Rydberg blockade on a 15-site patch of the maple-leaf lattice, at detuning Δ = 1.5

15 atoms sit on a triangular grid of spacing 1 (dots are empty):
 .   .   1   .   2
   .   3   4   5   6
 7   8   9  10  11
  12  13   .  14   .
 .   .  15   .   .
A radius of 1.3 blockades 26 pairs. No such pair may be doubly excited. In units of half the Rabi frequency, H = −Σ σˣᵢ − Δk on the allowed configurations, where k counts excited atoms and Δ = 1.5. Bound the lowest energy E₀.

Bounds, including those on Hψ/ψ, ⟨k⟩ and the cliques' levels, are rounded outwards (lower ones down, upper ones up). Widths come from the printed bounds.

Keeping the blockade only inside the cliques {1}, {2,5,6}, {3,4,9}, {7,8,12}, {10,11,14}, {13,15} enlarges the space, which can only lower the energy. Each clique is then a superatom whose drive grows as √size, with lowest level −(1.5 + √(2.25 + 4×3))/2 > −2.638, −(1.5 + √(2.25 + 4×2))/2 > −2.351 and −(1.5 + √(2.25 + 4×1))/2 = −2, so E₀ ≥ −4×2.638 − 2.351 − 2 = −14.903.

Off-diagonal elements are ≤ 0, so E₀ ≥ min Hψ/ψ for any ψ > 0 (Barta). The N(k) configurations with k excitations leave at most F(k) atoms free to be excited. Take ψ = 1ᵏ. Then Hψ/ψ (last column) is lowest for an excited set that leaves the most free:
k | N | such a set | its free atoms | F | −k − 1.5k − F ≥
0 | 1 | {} | {1…15} | 15 | −15
1 | 15 | {15} | {1…12,14} | 13 | −15.5
2 | 79 | {1,15} | {2,5…12,14} | 10 | −15
3 | 183 | {1,2,15} | {7…12,14} | 7 | −14.5
4 | 194 | {1,7,9,15} | {2,5,6,11,14} | 5 | −15
5 | 84 | {1,7,9,14,15} | {2,5,6} | 3 | −15.5
6 | 8 | {1,2,7,9,11,15} | {} | 0 | −15
So this ψ gives E₀ ≥ −15.50. From above, ψ = 1.2ᵏ weights the rows by N×1.44ᵏ ≈ 1, 21.6, 164, 546, 834, 520, 71.3. The unrounded weights give ⟨k⟩ ≥ 3.870, so E₀ ≤ −(1.5 + 2/1.2)⟨k⟩ ≤ −12.25.

Now let ψ be any function of k. Barta gives E₀ ≥ −15.09 if every ratio r(k) = ψ(k+1)/ψ(k) has F(k)r(k) ≤ 15.09 − 1.5k − k/r(k−1). Rounding each down:
  r(0) = 15.09/15 → 1.006
  r(1) = (15.09 − 1.5 − 1/1.006)/13 → 0.968
  r(2) = (15.09 − 3 − 2/0.968)/10 → 1.002
  r(3) = (15.09 − 4.5 − 3/1.002)/7 → 1.085
  r(4) = (15.09 − 6 − 4/1.085)/5 → 1.08
  r(5) = (15.09 − 7.5 − 5/1.08)/3 → 0.986
and finally 15.09 − 9 − 6/0.986 ≈ 0.0048 ≥ 0. This is a tridiagonal eigenproblem with squared off-diagonals (k+1)F(k) = 15, 26, 30, 28, 25, 18. Rayleigh's upper bound replaces F(k) by its mean (k+1)N(k+1)/N(k), giving 15, 2²×79/15 ≈ 21.1, 3²×183/79 ≈ 20.8, 4²×194/183 ≈ 17.0, 5²×84/194 ≈ 10.8, 6²×8/84 ≈ 3.43.

Or each excited atom brings its own factor:
atoms | neighbours | factor | true occupation ≈
15 | 15: {13} | 1.5 | 0.78
1 | 1: {3,4} | 1.37 | 0.75
2 | 2: {5,6} | 0.95 | 0.36
7 | 7: {8,12} | 1.08 | 0.37
14 | 14: {10,11} | 1.09 | 0.63
6 | 6: {2,5,11} | 0.86 | 0.18
12 | 12: {7,8,13} | 1.08 | 0.34
3 | 3: {1,4,8,9} | 0.66 | 0.01
11 | 11: {5,6,10,14} | 0.98 | 0.10
13 | 13: {8,9,12,15} | 0.67 | 0.01
4 | 4: {1,3,5,9,10} | 0.51 | 0.01
5 | 5: {2,4,6,10,11} | 0.86 | 0.16
8 | 8: {3,7,9,12,13} | 0.51 | 0.01
9 | 9: {3,4,8,10,13} | 1.37 | 0.70
10 | 10: {4,5,9,11,14} | 0.66 | 0.01
Of the 564 configurations, none is worse than the first of these three:
  {4,6,8,14,15} excited, none free: −7.5 − 2/0.51 − 1/0.86 − 1/1.09 − 1/1.5 ≥ −14.169
  {2,4,8,11,15} excited, none free: −7.5 − 1/0.95 − 2/0.51 − 1/0.98 − 1/1.5 ≥ −14.162
  none excited, all free: −2×1.37 − 0.95 − 2×0.66 − 2×0.51 − 2×0.86 − 2×1.08 − 0.98 − 0.67 − 1.09 − 1.5 ≥ −14.150
So E₀ ≥ −14.169, against −15.50 with one factor.

Barta's and Rayleigh's bounds, each optimized separately, with parameters counted after symmetry and widths relative to the 4.1896 that driving provably gains below −9:
  ψ(k), from the two tridiagonal eigenvalues (6 parameters): [−15.0870, −12.3212], 66%
  a factor per excited atom (15 parameters): [−14.1358, −13.1591], 23%
  × a function of k (20 parameters, 0.1 s): [−13.8363, −13.1616], 16%
  × a factor per free atom (30 parameters, 0.3 s): [−13.3349, −13.1867], 3.5%
  × pair factors at distance 2 in the blockade graph (57 parameters, 1 s): [−13.2876, −13.1872], 2.4%
  eigenvector (all 564 configurations): [−13.1897, −13.1896]

Eigenvectors also give E₀ ≥ −12.1182 at Δ = 1.25 and −14.3266 at 1.75. By concavity in Δ, the ground state's ⟨k⟩ lies between 4(13.1896 − 12.1182) = 4.2856 and 4(14.3266 − 13.1896) = 4.548.